Sharing out the kinetic energy in H₁₀⁹⁺ as a bicapped square antiprism

Nuclei 1–4 (charge 1) are at height z = 0.48, 0.84 from the z axis, at azimuths 0°, 90°, 180° and 270°; nuclei 5–8 (charge 1) are at height z = −0.48, 0.84 from the z axis, at azimuths 45°, 135°, 225° and 315°; nucleus 9 (charge 1) is at (0,0,1.68); nucleus 10 (charge 1) is at (0,0,−1.68). They are held fixed. An electron in ℝ³, at distances r₁, …, r₁₀ from them, has H = −½Δ − 1/r₁ − … − 1/r₁₀ in atomic units. How well do fragments of fewer than 10 nuclei bound its ground energy E from below?

Bounds are rounded outwards (lower ones down, upper ones up). Gaps, and the percentages of them closed, come from the printed bounds.

The point group D₄d makes the sites within {1–8} and {9,10} equivalent. The distances are
site | to 1–8 | to 9,10
1 | 1.16 (×2), 1.19 (×2), 1.68, 1.83 (×2) | 1.46, 2.32
9 | 1.46 (×4), 2.32 (×4) | 3.36

If H is an average of Hamiltonians with charges on fewer sites, E is at least the average of their ground energies, since H's ground state is a trial state for each of these fragments. If each fragment's weight is shared among its images under D₄d, it's enough to match the total charges 8 on {1–8} and 2 on {9,10}. Single atoms do best with charge 10 each and the weights 4/5 and 1/5, which gives E ≥ −50. For more sites, a search with linear programs picks weights, and charges in steps of 0.5. Beyond pairs it skips some sets of sites, favouring the most spread out. Pairs are certified in spheroidal coordinates, larger fragments by Birman–Schwinger.

With nearest-neighbour pairs:
−½Δ − 5/r₁ − 5/r₅ (sites 1.16 apart) ≥ −17.19, weight 3/5
−½Δ − 5/r₁ − 5/r₉ (sites 1.46 apart) ≥ −16.03, weight 2/5
The charges add up: (3/5)(10) + (2/5)(5) = 8 on {1–8}; (2/5)(5) = 2 on {9,10}. So E ≥ −(3/5)(17.19) − (2/5)(16.03) ≥ −16.73.

With all pairs:
−½Δ − 5/r₁ − 5/r₆ (sites 1.83 apart) ≥ −15.27, weight 4/5
−½Δ − 5/r₉ − 5/r₁₀ (sites 3.36 apart) ≥ −13.99, weight 1/5
The charges add up: (4/5)(10) = 8 on {1–8}; (1/5)(10) = 2 on {9,10}. So E ≥ −(4/5)(15.27) − (1/5)(13.99) ≥ −15.02.

With triples:
−½Δ − 3.5/r₁ − 3.5/r₃ − 3.5/r₁₀ (sites 1.68, 2.32, 2.32 apart) ≥ −9.96, weight 5/9
−½Δ − 5/r₁ − 5/r₆ (sites 1.83 apart) ≥ −15.27, weight 1/3
−½Δ − 3.5/r₁ − 3.5/r₆ − 0.5/r₉ (sites 1.83, 1.46, 2.32 apart) ≥ −8.51, weight 1/9
The charges add up: (5/9)(7) + (1/3)(10) + (1/9)(7) = 8 on {1–8}; (5/9)(3.5) + (1/9)(0.5) = 2 on {9,10}. So E ≥ −(5/9)(9.96) − (1/3)(15.27) − (1/9)(8.51) ≥ −11.57.

With quadruples allowed, the search finds nothing better than −11.57.

All 10 nuclei together, with 17 Sturmian shells each, give −7.6193 ≤ E ≤ −7.6177 in 4.2 s. Gaps are measured from −7.6177.
fragments | site sets tried | lower | gap/(−E) | previous gap closed | added time
atoms | 2 | −50 | 556% | – | –
nearest-neighbour pairs | 2 | −16.73 | 120% | 78% | 0.2 s
all pairs | 7 | −15.02 | 97% | 19% | 0.3 s
triples | 4 | −11.57 | 52% | 47% | 10 s
quadruples | 4 | −11.57 | 52% | 0% | 15 s

By weight, the chosen pairs are 2.14 apart, against 1.64 over all 45 pairs. Searching again without one pair and its equivalents takes −15.02 to −15.19 for {1,6} and −15.03 for {9,10}. The pair bound lets each fragment choose its own state, with these uncertified moments:
state | ⟨−½Δ⟩ | ⟨1/r⟩ at 1–8 | ⟨1/r⟩ at 9,10
{1,6}, charges 5, 5 | 12.3 | 2.76 | –
{9,10}, charges 5, 5 | 12.5 | – | 2.65
all 10 | 1.3 | 0.965 | 0.595
On average they pay 12.3 of kinetic energy for 27.3 of attraction, where the real state pays 1.3 for 8.9.

The nuclei repel by at least 29.63, so the −16.73 from nearest-neighbour pairs, unlike the atoms' bound, puts this geometry above −0.5, the energy of hydrogen and 9 distant bare nuclei.